Cutting acenaphthylene into fragments: lower bounds in the Hubbard model

The molecule is C₁₂H₈, with the SMILES C1=Cc2cccc3cccc1c23. Its 12 carbons, numbered in that order, have one π orbital each, and the 14 bonds are 1–2–…–12, 1–11, 3–12 and 7–12. The Hamiltonian is H = −t Σ hᵢⱼ + U Σ nᵢ↑nᵢ↓, where hᵢⱼ = Σσ (c†ᵢσ cⱼσ + h.c.) hops along a bond. Here t = 1 and U = 4, so energies are in units of t.

We bound E₀, the lowest energy of this finite lattice model with 12 π electrons, using interacting pieces of at most six atoms.

Bounds are rounded outwards (lower ones down, upper ones up), unless marked “about”. Gaps and percentages come from the printed numbers.

From above, the best determinant found, which breaks spin symmetry with |n↑ − n↓| up to 0.84, gives −6.118 and a Lanczos vector of spin 0 over 853,776 determinants gives E₀ ≤ −7.776, with a hopping energy of −13.4. For a lower bound, put xᵢ = nᵢ − 1 and qᵢ = xᵢ²/2. Since Σxᵢ = 0, the on-site terms equal 4Σqᵢ, and any multiple μΣxᵢ can be subtracted. If H is cut into pieces, E₀ is at least the sum of their lowest eigenvalues, each taken over all electron numbers N and spins S (Anderson's bound).

Start with the bonds. Each term is shared equally among those of the 14 pieces that contain it. Here μ = 0. Like pieces share a row.

piece | how many | N, S | energy ≥
−h₁₂ + 2(q₁ + q₂) | 5 | 2, 0 | −1.2361
−h₁,₁₁ + 2q₁ + (4/3)q₁₁ | 6 | 2, 0 | −1.3334
−h₃,₁₂ + (4/3)(q₃ + q₁₂) | 3 | 2, 0 | −1.4416

So E₀ ≥ −5×1.2361 − 6×1.3334 − 3×1.4416 = −18.5057. The pieces' ground states disagree: ⟨q₃⟩ is 0.154 in {2, 3} but 0.171 in {3, 12} (the symmetry-averaged trial state has 0.128). Moving a little of a term to the piece where it contributes the higher energy raises the sum.

The next table tunes the shares, then adds a free-electron piece that spans the whole graph (its minimum is −Σ|one-electron levels|), and then lets overlapping pieces trade terms Sᵢ·Sⱼ, xᵢxⱼ and longer hops that cancel in the sum. Each entry has its own tuned μ.

pieces | how many | atoms in each | equal | tuned | free piece | trades | gap/hopping energy | seconds
bonds | 14 | 2 | −18.51 | −18.47 | −13.75 | −13.75 | 45% | 1.8
stars (an atom and its neighbours) | 12 | 3–4 | −11.05 | −9.66 | −9.66 | −9.51 | 13% | 2.9
connected triples | 20 | 3 | −12.17 | −11.08 | −10.75 | −10.65 | 21% | 4.5
pentagons and hexagons | 3 | 5–6 | −9.41 | −9.30 | −9.26 | −9.20 | 11% | 4.0
connected sets of four | 33 | 4 | −12.14 | −9.36 | −9.36 | −8.91 | 8.5% | 16
bonds with all their neighbours | 14 | 4–6 | −10.81 | −9.12 | −9.12 | −8.58 | 6.0% | 28

For the bonds with all their neighbours, the three steps remove 56%, 0% and 18% of the equal shares' gap. The connected sets of four end above the pentagons and hexagons, although the latter have up to six atoms. Without the free piece, the tuned bonds do worse than simply dropping U, which gives about −16.62.

Here is a whole certificate on the bonds with all their neighbours, with the shares from the column “tuned” rounded. Here μ = 0. Three pieces are left with no terms. Copies are images under the symmetry (1↔2, 3↔11, 4↔10, 5↔9, 6↔8). A piece's slack is its mean in the symmetry-averaged trial state less its bound.

piece | copies | N, S | energy ≥ | slack
−0.5h₁₂ − 0.8h₂₃ − 0.45h₃₄ − 0.35h₃,₁₂ + 0.6(q₁ + q₄) + 3.3q₂ + 2.65q₃ − 0.1q₁₂ | 2 | 5, 1/2 | −1.365 | 0.214
−0.2h₁,₁₁ − 0.15(h₃,₁₂ + h₇,₁₂) − 0.3h₁₀,₁₁ − 0.4h₁₁,₁₂ + 0.1q₁ + 0.35q₁₀ + 1.6q₁₁ + 1.55q₁₂ | 2 | tie, 5 to 7 electrons | −0.729 | 0.128
−0.25h₃₄ − 0.75h₄₅ − 0.5h₅₆ − 0.25q₃ + 2.65q₄ + 2.75q₅ + 0.9q₆ | 2 | 3, 1/2 or 5, 1/2 | −1.028 | 0.132
−0.1(h₃,₁₂ + h₁₁,₁₂) − 0.2(h₆₇ + h₇₈ + h₇,₁₂) + 0.15(q₆ + q₈) + q₇ + 0.9q₁₂ | 1 | tie, 5 to 7 electrons | −0.528 | 0.108
−0.25h₄₅ − 0.35h₅₆ − 0.1h₆₇ + 0.4q₄ + 1.25(q₅ + q₆) − 0.1q₇ | 2 | 3, 1/2 or 5, 1/2 | −0.486 | 0.065
−0.15h₅₆ − 0.4h₆₇ − 0.3h₇₈ − 0.25h₇,₁₂ + 1.4q₆ + 1.6q₇ + 0.3q₈ + 0.1q₁₂ | 2 | 5, 1/2 | −0.716 | 0.107

So E₀ ≥ −2×1.365 − 2×0.729 − 2×1.028 − 0.528 − 2×0.486 − 2×0.716 = −9.176. The slacks of all copies add up to 1.400, which is this certificate's gap, and 31% of that lies in the piece on {1, 2, 3, 4, 12} and its image. The best entry in the table of all the cuts gives −8.58 ≤ E₀ ≤ −7.776.